Which excitation classes a density-matrix bound needs: disulfane (HSSH), (10e, 8o)

The model geometry is C2, with these bond lengths in Å: S1–S2 2.07; S1–H1, S2–H2 1.36. Angle: H1–S1–S2 98°. Dihedral: H1–S1–S2–H2 −91°. H is the Coulomb Hamiltonian of 10 electrons in the 8 natural orbitals of a ¹A CASSCF/def2-SVP solution, with 12 inner orbitals (6 a, 6 b) kept full. This finite model is defined by its integrals in double precision, and its lower bounds say nothing about the continuum.

Orbitals (C2 labels; main atomic weights):
1 (a): mainly s; S 3s 89%
2 (b): mainly s; S 3s 82%, S 3p 13%
3 (b): σ(S–H); S 3p 58%, H 1s 40%
4 (a): σ(S–H); S 3p 61%, H 1s 37%
5 (a): σ(S1–S2); S 3p 94%
6 (b): σ*(S1–S2); S 3p 88%
7 (a): σ*(S–H); H 1s 50%, S 3p 39%
8 (b): σ*(S–H); H 1s 48%, S 3p 37%

The determinant Φ with occupations |22222000⟩ lies at −795.9644 hartree. E is H's lowest singlet eigenvalue, in millihartree (mEh) from there, and −E will be called the correlation energy. If operators are sorted by whether each index is filled or empty in Φ, which classes tighten the lower bound?

Energy bounds are rounded outwards (lower ones down, upper ones up). The gaps and percentages that follow come from the printed numbers.

⟨H⟩ is linear in the one- and two-electron density matrices (the moments), so its minimum under conditions that every state obeys is a lower bound, here certified in interval arithmetic. The minimizing moments are called the optimum. With annihilators a, occupations n = a†a and their total N, ⟨B†B⟩ ≥ 0 for any linear combination B of monomials aa (D), a†a† (Q) or a†a (G). For aaa (T1) or a†aa (T2), the three-electron terms cancel in ⟨B†B + BB†⟩ ≥ 0. The moments are spin-invariant, and obey the sum rules ⟨X(N − 10)⟩ = ⟨XS_z⟩ = 0 for X = 1 or a†a.

Full CI (600 ¹A functions) gives a state Ψ with the leading weights |22222000⟩ 0.956, |22220200⟩ 0.012, |22112011⟩ 0.010, |22202020⟩ 0.0029, |22022020⟩ 0.0027, |22022002⟩ 0.0025 and occupations 1.997, 1.995, 1.975, 1.975, 1.968, 0.036, 0.027, 0.026. Ψ proves E ≤ −54.7148 and is numerically exact, so a lower bound's gap to that is its own slack. DQG gives E ≥ −58.49 in 0.4 s, a gap of 3.7752 mEh, or 6.9% of the correlation energy.

Write o for an annihilator on the filled orbitals 1, 2, 3, 4 and 5, and v for one on the empty 6, 7 and 8. The column Φ has ⟨B†B⟩, or ⟨B†B + BB†⟩, in Φ for a monomial B on distinct spin orbitals. Moments are uncertified. Barring one class of monomials from the B of DQG gives:
class | monomials | Φ | E ≥ without it | factor on the gap
oo (D) | C(10,2) = 45 | 1 | −59.47 | ×1.26
ov (D) | 10×6 = 60 | 0 | −58.64 | ×1.04
vv (D) | C(6,2) = 15 | 0 | −59.47 | ×1.26
o†o† (Q) | C(10,2) = 45 | 0 | −68.83 | ×3.74
o†v† (Q) | 10×6 = 60 | 0 | −61.84 | ×1.89
v†v† (Q) | C(6,2) = 15 | 1 | −67.13 | ×3.29
o†o (G) | 10×10 = 100 | 0 | −85.2 | ×8.08
o†v (G) | 10×6 = 60 | 0 | −112.6 | ×15.3
v†o (G) | 6×10 = 60 | 1 | −101.4 | ×12.4
v†v (G) | 6×6 = 36 | 0 | −87.2 | ×8.60

Without vv, the optimum violates D, for example on orbitals 5 [σ(S1–S2)], 6 [σ*(S1–S2)] and 7 [σ*(S–H)]. Take B₁ = a₅↓a₅↑, B₂ = a₆↓a₆↑ and B₃ = a₇↓a₇↑.
rounded mean of | Ψ | optimum
B₁†B₁ = n₅↑n₅↓ | 0.982 | 0.982
B₂†B₂ = n₆↑n₆↓ | 0.015 | 0.014
B₃†B₃ = n₇↑n₇↓ | 0.006 | 0.006
B₁†B₂ = a†₅↑a†₅↓a₆↓a₆↑ | −0.110 | −0.115
B₁†B₃ = a†₅↑a†₅↓a₇↓a₇↑ | −0.009 | −0.022
B₂†B₃ = a†₆↑a†₆↓a₇↓a₇↑ | 0.003 | −0.007
For B = B₁ + 6B₂ + 5B₃, the last column gives ⟨B†B⟩ = 0.982 + 36×0.014 + 25×0.006 − 12×0.115 − 10×0.022 − 60×0.007 = −0.384, against 0.442 in Ψ.

Without o†o†, the optimum violates Q, for example on orbitals 2 [mainly s], 5 [σ(S1–S2)] and 6 [σ*(S1–S2)]. Take B₁ = a†₆↑a†₆↓, B₂ = a†₅↑a†₅↓ and B₃ = a†₂↑a†₂↓.
rounded mean of | Ψ | optimum
B₁†B₁ = (1−n₆↑)(1−n₆↓) = 1 − n₆↑ − n₆↓ + n₆↑n₆↓ | 0.978 | 0.969
B₂†B₂ = (1−n₅↑)(1−n₅↓) = 1 − n₅↑ − n₅↓ + n₅↑n₅↓ | 0.014 | 0.017
B₃†B₃ = (1−n₂↑)(1−n₂↓) = 1 − n₂↑ − n₂↓ + n₂↑n₂↓ | 0.001 | 0.004
B₁†B₂ = a₆↓a₆↑a†₅↑a†₅↓ = a†₅↑a†₅↓a₆↓a₆↑ | −0.110 | −0.132
B₁†B₃ = a₆↓a₆↑a†₂↑a†₂↓ = a†₂↑a†₂↓a₆↓a₆↑ | −0.032 | −0.059
B₂†B₃ = a₅↓a₅↑a†₂↑a†₂↓ = a†₂↑a†₂↓a₅↓a₅↑ | 0.004 | −0.008
For B = B₁ + 4B₂ + 4B₃, the last column gives ⟨B†B⟩ = 0.969 + 16×0.017 + 16×0.004 − 8×0.132 − 8×0.059 − 32×0.008 = −0.479, against 0.210 in Ψ.

Without o†v, the optimum violates G, for example on orbitals 3, 4 [σ(S–H)] and 7, 8 [σ*(S–H)]. Take B₁ = a†₇↓a₄↓, B₂ = a†₄↑a₇↑ and B₃ = a†₃↑a₈↑.
rounded mean of | Ψ | optimum
B₁†B₁ = n₄↓(1−n₇↓) = n₄↓ − n₄↓n₇↓ | 0.980 | 0.952
B₂†B₂ = (1−n₄↑)n₇↑ = n₇↑ − n₄↑n₇↑ | 0.006 | 0.040
B₃†B₃ = (1−n₃↑)n₈↑ = n₈↑ − n₃↑n₈↑ | 0.006 | 0.038
B₁†B₂ = a†₄↓a₇↓a†₄↑a₇↑ = a†₄↑a†₄↓a₇↓a₇↑ | −0.054 | −0.183
B₁†B₃ = a†₄↓a₇↓a†₃↑a₈↑ = −a†₃↑a†₄↓a₈↑a₇↓ | −0.052 | −0.178
B₂†B₃ = a†₇↑a₄↑a†₃↑a₈↑ = −a†₃↑a†₇↑a₈↑a₄↑ | 0.006 | 0.001
For B = B₁ + 2B₂ + 2B₃, the last column gives ⟨B†B⟩ = 0.952 + 4×0.040 + 4×0.038 − 4×0.183 − 4×0.178 + 8×0.001 = −0.172, against 0.652 in Ψ.

Now add one three-index class to DQG. An eigenvalue is the least value of a condition's mean square over B with coefficients of norm 1, here at the DQG optimum (– if above −10⁻⁵).
class | monomials | Φ | eigenvalue | E ≥ | gap closed
ooo (T1) | C(10,3) = 120 | 1 | – | −58.49 | 0%
oov (T1) | C(10,2)×6 = 270 | 0 | −0.0019 | −57.93 | 15%
ovv (T1) | 10×C(6,2) = 150 | 0 | −0.0011 | −58.44 | 1.3%
vvv (T1) | C(6,3) = 20 | 1 | – | −58.49 | 0%
o†oo (T2) | 10×C(10,2) = 450 | 0 | −0.0019 | −58.05 | 12%
o†ov (T2) | 10×10×6 = 600 | 0 | −0.0023 | −57.19 | 34%
o†vv (T2) | 10×C(6,2) = 150 | 1 | – | −58.49 | 0%
v†oo (T2) | 6×C(10,2) = 270 | 1 | – | −58.49 | 0%
v†ov (T2) | 6×10×6 = 360 | 0 | −0.0021 | −57.79 | 19%
v†vv (T2) | 6×C(6,2) = 90 | 0 | −0.00091 | −58.45 | 1.1%

Within o†ov, the DQG optimum violates T2, for example on orbitals 3, 4 [σ(S–H)], 5 [σ(S1–S2)] and 6 [σ*(S1–S2)]. Take B₁ = a†₄↓a₆↑a₃↑, B₂ = a†₃↓a₆↑a₄↑ and B₃ = a†₃↓a₆↑a₅↑ (braces are anticommutators).
rounded mean of | Ψ | DQG
{B₁†, B₁} = n₃↑(1−n₄↓)n₆↑ + (1−n₃↑)n₄↓(1−n₆↑) = n₄↓ − n₃↑n₄↓ + n₃↑n₆↑ − n₄↓n₆↑ | 0.00695 | 0.00509
{B₂†, B₂} = (1−n₃↓)n₄↑n₆↑ + n₃↓(1−n₄↑)(1−n₆↑) | 0.00673 | 0.00498
{B₃†, B₃} = (1−n₃↓)n₅↑n₆↑ + n₃↓(1−n₅↑)(1−n₆↑) | 0.00222 | 0.00224
{B₁†, B₂} = −[n₆↑ + (1−n₆↑)]a†₃↑a†₃↓a₄↓a₄↑ = −a†₃↑a†₃↓a₄↓a₄↑ | −0.00575 | −0.00362
{B₁†, B₃} = [n₆↑ + (1−n₆↑)]a†₃↑a†₃↓a₅↑a₄↓ = a†₃↑a†₃↓a₅↑a₄↓ | 0.00099 | 0.00146
{B₂†, B₃} = [(1−n₃↓)n₆↑ − n₃↓(1−n₆↑)]a†₄↑a₅↑ = −(n₃↓ − n₆↑)a†₄↑a₅↑ | 0.00000 | 0.00168
For B = B₁ + B₂ − B₃, the last column gives ⟨B†B + BB†⟩ = 0.00509 + 0.00498 + 0.00224 − 2×0.00362 − 2×0.00146 − 2×0.00168 = −0.00121, against 0.00242 in Ψ. Alone, this 3×3 block gains next to nothing.

Two classes in the same B also bring their cross terms. The best six of the 21 pairs within T1 or T2:
pair | their separate shares | E ≥ | gap closed
o†ov with v†oo | 34% and 0% | −56.311 | 58%
o†oo with v†ov | 12% and 19% | −56.380 | 56%
o†ov with v†ov | 34% and 19% | −56.458 | 54%
o†ov with v†vv | 34% and 1.1% | −56.80 | 45%
o†oo with o†ov | 12% and 34% | −56.83 | 44%
o†ov with o†vv | 34% and 0% | −57.19 | 34%

Across o†ov and v†oo, the DQG optimum violates T2, for example on orbitals 2 [mainly s], 3, 4 [σ(S–H)], 5 [σ(S1–S2)], 6 [σ*(S1–S2)] and 7, 8 [σ*(S–H)]. Take B₁ = a†₇↓a₅↑a₂↑, B₂ = a†₃↓a₇↑a₅↑, B₃ = a†₄↓a₈↑a₅↑ and B₄ = a†₅↓a₆↑a₅↑.
rounded mean of | Ψ | DQG
{B₁†, B₁} = n₂↑n₅↑(1−n₇↓) + (1−n₂↑)(1−n₅↑)n₇↓ = n₇↓ + n₂↑n₅↑ − n₂↑n₇↓ − n₅↑n₇↓ | 0.96993 | 0.97082
{B₂†, B₂} = (1−n₃↓)n₅↑n₇↑ + n₃↓(1−n₅↑)(1−n₇↑) | 0.02046 | 0.02074
{B₃†, B₃} = (1−n₄↓)n₅↑n₈↑ + n₄↓(1−n₅↑)(1−n₈↑) | 0.01896 | 0.01978
{B₄†, B₄} = n₅↑(1−n₅↓)n₆↑ + (1−n₅↑)n₅↓(1−n₆↑) | 0.00132 | 0.00157
{B₁†, B₂} = [n₅↑ + (1−n₅↑)]a†₂↑a†₃↓a₇↓a₇↑ = a†₂↑a†₃↓a₇↓a₇↑ | 0.00045 | 0.00575
{B₁†, B₃} = −[n₅↑ + (1−n₅↑)]a†₂↑a†₄↓a₈↑a₇↓ = −a†₂↑a†₄↓a₈↑a₇↓ | −0.00325 | −0.00369
{B₁†, B₄} = [n₅↑ + (1−n₅↑)]a†₂↑a†₅↓a₇↓a₆↑ = a†₂↑a†₅↓a₇↓a₆↑ | −0.01216 | −0.01860
{B₂†, B₃} = −[n₅↑ + (1−n₅↑)]a†₄↓a†₇↑a₈↑a₃↓ = −a†₄↓a†₇↑a₈↑a₃↓ | 0.00559 | 0.00347
{B₂†, B₄} = −[n₅↑ + (1−n₅↑)]a†₅↓a†₇↑a₆↑a₃↓ = −a†₅↓a†₇↑a₆↑a₃↓ | 0.00188 | 0.00405
{B₃†, B₄} = −[n₅↑ + (1−n₅↑)]a†₅↓a†₈↑a₆↑a₄↓ = −a†₅↓a†₈↑a₆↑a₄↓ | 0.00236 | 0.00477
For B = B₁ − 5B₂ − 6B₃ + 31B₄, the last column gives ⟨B†B + BB†⟩ = 0.97082 + 25×0.02074 + 36×0.01978 + 961×0.00157 − 10×0.00575 + 12×0.00369 − 62×0.01860 + 60×0.00347 − 310×0.00405 − 372×0.00477 = −0.27799, against 1.58777 in Ψ. Alone, this 4×4 block gains next to nothing.

Across o†oo and v†ov, the DQG optimum violates T2, for example on orbitals 3, 4 [σ(S–H)], 5 [σ(S1–S2)] and 7, 8 [σ*(S–H)]. Take B₁ = a†₈↓a₇↑a₃↑, B₂ = a†₄↓a₅↑a₄↑, B₃ = a†₃↓a₅↑a₃↑ and B₄ = a†₇↓a₇↑a₄↑, with {B₁†, B₂} = {B₃†, B₄} = 0.
rounded mean of | Ψ | DQG
{B₁†, B₁} = n₃↑n₇↑(1−n₈↓) + (1−n₃↑)(1−n₇↑)n₈↓ = n₈↓ + n₃↑n₇↑ − n₃↑n₈↓ − n₇↑n₈↓ | 0.00735 | 0.00451
{B₂†, B₂} = n₄↑(1−n₄↓)n₅↑ + (1−n₄↑)n₄↓(1−n₅↑) | 0.00610 | 0.00446
{B₃†, B₃} = n₃↑(1−n₃↓)n₅↑ + (1−n₃↑)n₃↓(1−n₅↑) | 0.00602 | 0.00386
{B₄†, B₄} = n₄↑n₇↑(1−n₇↓) + (1−n₄↑)(1−n₇↑)n₇↓ | 0.00676 | 0.00321
{B₁†, B₃} = [n₃↑ + (1−n₃↑)]a†₃↓a†₇↑a₈↓a₅↑ = a†₃↓a†₇↑a₈↓a₅↑ | −0.00002 | 0.00056
{B₁†, B₄} = −[n₇↑ + (1−n₇↑)]a†₃↑a†₇↓a₈↓a₄↑ = −a†₃↑a†₇↓a₈↓a₄↑ | 0.00553 | 0.00379
{B₂†, B₃} = [n₅↑ + (1−n₅↑)]a†₃↓a†₄↑a₄↓a₃↑ = a†₃↓a†₄↑a₄↓a₃↑ | −0.00566 | −0.00354
{B₂†, B₄} = [n₄↑ + (1−n₄↑)]a†₅↑a†₇↓a₇↑a₄↓ = a†₅↑a†₇↓a₇↑a₄↓ | −0.00004 | −0.00108
For B = B₁ − B₂ − B₃ − B₄, the last column gives ⟨B†B + BB†⟩ = 0.00451 + 0.00446 + 0.00386 + 0.00321 − 2×0.00056 − 2×0.00379 − 2×0.00354 − 2×0.00108 = −0.00190, against 0.00381 in Ψ. Alone, this 4×4 block gains next to nothing.

From the best pair, classes are added according to the eigenvalue that they expose at the last optimum.
added | eigenvalue | spin-adapted operators | E ≥ | gap over −E | DQG gap closed | seconds
o†ov, v†oo | −0.0033 | 330 | −56.311 | 2.9% | 58% | 1.3
v†vv | −0.0020 | 366 | −55.726 | 1.8% | 73% | 1.1
v†ov | −0.0012 | 501 | −55.133 | 0.76% | 89% | 2.3
o†oo | −0.00016 | 676 | −54.8705 | 0.28% | 96% | 4.9
o†vv | −0.00003 | 736 | −54.7571 | 0.077% | 99% | 5.1
ooo, oov, ovv, vvv | not calculated | 960 | −54.7555 | 0.074% | 99% | 6.9

With 34% of the operators, o†ov and v†oo bring 58% of what all of T1 and T2 bring.